Temple's inequality for the spin-1/2 XXZ model on a graph of seven sites and 15 bonds

The bonds ⟨ij⟩ are 1–2, 1–3, 1–4, 2–3, 2–4, 2–5, 2–6, 3–4, 3–6, 3–7, 4–5, 4–7, 5–6, 5–7, 6–7. H = Σ J [Δ SᵢᶻSⱼᶻ − SᵢˣSⱼˣ − SᵢʸSⱼʸ], in the sector whose total Sᶻ is N below its maximum. Enclose the lowest eigenvalue E₀ for
  (a) N = 2; J = 4; Δ = 3
  (b) N = 2; J = 4; Δ = 1/2
  (c) N = 2; J = 4; Δ = −1/2

Bounds on energies and overlaps are rounded outwards (lower ones down, upper ones up). Percentages come from the rounded numbers as printed.

(a) No off-diagonal element is positive, so by Perron–Frobenius some ground state is nonnegative and has every symmetry. Up to the site permutations (2 3 4)(5 6 7) and (2 3)(5 7), the amplitudes (with their weights) are ψ₁ on ↓↓↑↑↑↑↑ (3), ψ₂ on ↓↑↑↑↓↑↑ (3), ψ₃ on ↑↓↓↑↑↑↑ (3), ψ₄ on ↑↓↑↑↓↑↑ (6), ψ₅ on ↑↓↑↑↑↑↓ (3), ψ₆ on ↑↑↑↑↓↓↑ (3). The weight w counts the configurations that share an amplitude. H is symmetric for the squared norm Σ wψ², and ⟨H⟩ = Σ wψ(Hψ)/Σ wψ². On the amplitudes, H acts as
  (Hψ)₁ = 5ψ₁ − 4ψ₂ − 4ψ₃
  (Hψ)₂ = −4ψ₁ − ψ₂ − 4ψ₄ − 2ψ₅
  (Hψ)₃ = −4ψ₁ − 7ψ₃ − 4ψ₄ − 4ψ₅
  (Hψ)₄ = −2ψ₂ − 2ψ₃ − ψ₄ − 4ψ₅ − 2ψ₆
  (Hψ)₅ = −2ψ₂ − 4ψ₃ − 8ψ₄ − 9ψ₅ − 4ψ₆
  (Hψ)₆ = −4ψ₄ − 4ψ₅ + 5ψ₆

Delete row and column 5. What is left maps (2, 2, 5, 2, 1) to (−18, −18, −51, −18, −3), so none of its levels is below the smallest entry-by-entry ratio of the second vector to the first (Barta). By interlacing, the second level of these equations is at least β = −51/5. Then ⟨(H − E₀)(H − β)⟩ ≥ 0 gives E₀ ≥ ⟨H⟩ − σ²/(β − ⟨H⟩), for a state of variance σ² with ⟨H⟩ < β (Temple), while E₀ ≤ ⟨H⟩.

ψ = (1, 1, 3, 2, 4, 1) has Hψ = (−11, −21, −49, −28, −70, −19), and
  ⟨ψ|ψ⟩ = 3 + 3 + 27 + 24 + 48 + 3 = 108
  ⟨ψ|Hψ⟩ = −33 − 63 − 441 − 336 − 840 − 57 = −1770
  ⟨Hψ|Hψ⟩ = 363 + 1323 + 7203 + 4704 + 14700 + 1083 = 29376
So ⟨H⟩ = −1770/108 = −295/18 ≤ −16.3888 and σ² = 29376/108 − (1770/108)² ≈ 3.4043. In terms of the three sums, Temple's bound is (β⟨ψ|Hψ⟩ − ⟨Hψ|Hψ⟩)/(β⟨ψ|ψ⟩ − ⟨ψ|Hψ⟩), so E₀ ≥ [−(51/5)·(−1770) − 29376]/[−(51/5)·108 + 1770] = −9435/557 ≥ −16.9390.

ψ = (2, 3, 8, 5, 12, 3) has Hψ = (−34, −55, −132, −81, −198, −53), and
  ⟨ψ|ψ⟩ = 12 + 27 + 192 + 150 + 432 + 27 = 840
  ⟨ψ|Hψ⟩ = −204 − 495 − 3168 − 2430 − 7128 − 477 = −13902
  ⟨Hψ|Hψ⟩ = 3468 + 9075 + 52272 + 39366 + 117612 + 8427 = 230220
So ⟨H⟩ = −13902/840 = −16.55 and σ² = 230220/840 − (13902/840)² ≈ 0.1689. Then E₀ ≥ [−(51/5)·(−13902) − 230220]/[−(51/5)·840 + 13902] ≥ −16.5767. This state's squared overlap with the ground state is at least (β − ⟨H⟩)/(β − E₀) (Eckart), and so by the lower bound at least 0.995.

Hence −16.5767 ≤ E₀ ≤ −16.55, a gap of 0.35% of the trial energy's depth below the best unsymmetrized configuration (at −9). Numerically (uncertified) E₀ ≈ −16.5595, so the lower bound has 64% of the slack.

(b) Now
  (Hψ)₁ = −(5/2)ψ₁ − 4ψ₂ − 4ψ₃
  (Hψ)₂ = −4ψ₁ − (7/2)ψ₂ − 4ψ₄ − 2ψ₅
  (Hψ)₃ = −4ψ₁ − (9/2)ψ₃ − 4ψ₄ − 4ψ₅
  (Hψ)₄ = −2ψ₂ − 2ψ₃ − (7/2)ψ₄ − 4ψ₅ − 2ψ₆
  (Hψ)₅ = −2ψ₂ − 4ψ₃ − 8ψ₄ − (3/2)ψ₅ − 4ψ₆
  (Hψ)₆ = −4ψ₄ − 4ψ₅ − (5/2)ψ₆

Delete row and column 5. What is left maps (3, 3, 3, 2, 1) to (−63/2, −61/2, −67/2, −21, −21/2), so β = −67/6.

ψ = (2, 3, 4, 3, 4, 2) has Hψ = (−33, −77/2, −54, −89/2, −60, −33), and
  ⟨ψ|ψ⟩ = 12 + 27 + 48 + 54 + 48 + 12 = 201
  ⟨ψ|Hψ⟩ = −198 − 693/2 − 648 − 801 − 720 − 198 = −5823/2
  ⟨Hψ|Hψ⟩ = 3267 + 17787/4 + 8748 + 23763/2 + 10800 + 3267 = 169641/4
So ⟨H⟩ = (−5823/2)/201 = −1941/134 ≤ −14.4850 and σ² = (169641/4)/201 − ((5823/2)/201)² ≈ 1.1789. Then E₀ ≥ [−(67/6)·(−5823/2) − 169641/4]/[−(67/6)·201 + 5823/2] ≥ −14.8404.

ψ = (8, 10, 14, 12, 16, 9) has Hψ = (−116, −147, −207, −172, −232, −269/2), and
  ⟨ψ|ψ⟩ = 192 + 300 + 588 + 864 + 768 + 243 = 2955
  ⟨ψ|Hψ⟩ = −2784 − 4410 − 8694 − 12384 − 11136 − 7263/2 = −86079/2
  ⟨Hψ|Hψ⟩ = 40368 + 64827 + 128547 + 177504 + 161472 + 217083/4 = 2507955/4
So ⟨H⟩ = (−86079/2)/2955 ≤ −14.5649 and σ² = (2507955/4)/2955 − ((86079/2)/2955)² ≈ 0.0404. Then E₀ ≥ [−(67/6)·(−86079/2) − 2507955/4]/[−(67/6)·2955 + 86079/2] ≥ −14.5769. This state's squared overlap with the ground state is at least 0.996.

Hence −14.5769 ≤ E₀ ≤ −14.5649, a gap of 0.092% of the trial energy's depth below the best unsymmetrized configuration (at −3/2). Numerically E₀ ≈ −14.5675, so the lower bound has 78% of the slack.

(c) Now
  (Hψ)₁ = −(11/2)ψ₁ − 4ψ₂ − 4ψ₃
  (Hψ)₂ = −4ψ₁ − (9/2)ψ₂ − 4ψ₄ − 2ψ₅
  (Hψ)₃ = −4ψ₁ − (7/2)ψ₃ − 4ψ₄ − 4ψ₅
  (Hψ)₄ = −2ψ₂ − 2ψ₃ − (9/2)ψ₄ − 4ψ₅ − 2ψ₆
  (Hψ)₅ = −2ψ₂ − 4ψ₃ − 8ψ₄ + (3/2)ψ₅ − 4ψ₆
  (Hψ)₆ = −4ψ₄ − 4ψ₅ − (11/2)ψ₆

Delete row and column 4. What is left maps (4, 3, 3, 2, 2) to (−46, −67/2, −69/2, −23, −19), so β = −23/2.

ψ = (1, 1, 1, 1, 1, 1) has Hψ = (−27/2, −29/2, −31/2, −29/2, −33/2, −27/2), and
  ⟨ψ|ψ⟩ = 3 + 3 + 3 + 6 + 3 + 3 = 21
  ⟨ψ|Hψ⟩ = −81/2 − 87/2 − 93/2 − 87 − 99/2 − 81/2 = −615/2
  ⟨Hψ|Hψ⟩ = 2187/4 + 2523/4 + 2883/4 + 2523/2 + 3267/4 + 2187/4 = 18093/4
So ⟨H⟩ = (−615/2)/21 = −205/14 ≤ −14.6428 and σ² = (18093/4)/21 − ((615/2)/21)² ≈ 0.9796. Then E₀ ≥ [−(23/2)·(−615/2) − 18093/4]/[−(23/2)·21 + 615/2] = −329/22 ≥ −14.9546.

ψ = (11, 12, 14, 13, 14, 12) has Hψ = (−329/2, −178, −201, −381/2, −211, −174), and
  ⟨ψ|ψ⟩ = 363 + 432 + 588 + 1014 + 588 + 432 = 3417
  ⟨ψ|Hψ⟩ = −10857/2 − 6408 − 8442 − 14859 − 8862 − 6264 = −100527/2
  ⟨Hψ|Hψ⟩ = 324723/4 + 95052 + 121203 + 435483/2 + 133563 + 90828 = 2958273/4
So ⟨H⟩ = (−100527/2)/3417 ≤ −14.7098 and σ² = (2958273/4)/3417 − ((100527/2)/3417)² ≈ 0.0587. Then E₀ ≥ [−(23/2)·(−100527/2) − 2958273/4]/[−(23/2)·3417 + 100527/2] ≥ −14.7282. This state's squared overlap with the ground state is at least 0.994.

Hence −14.7282 ≤ E₀ ≤ −14.7098, a gap of 0.14% of the trial energy's depth below the best unsymmetrized configuration (at −3/2). Numerically E₀ ≈ −14.7135, so the lower bound has 80% of the slack.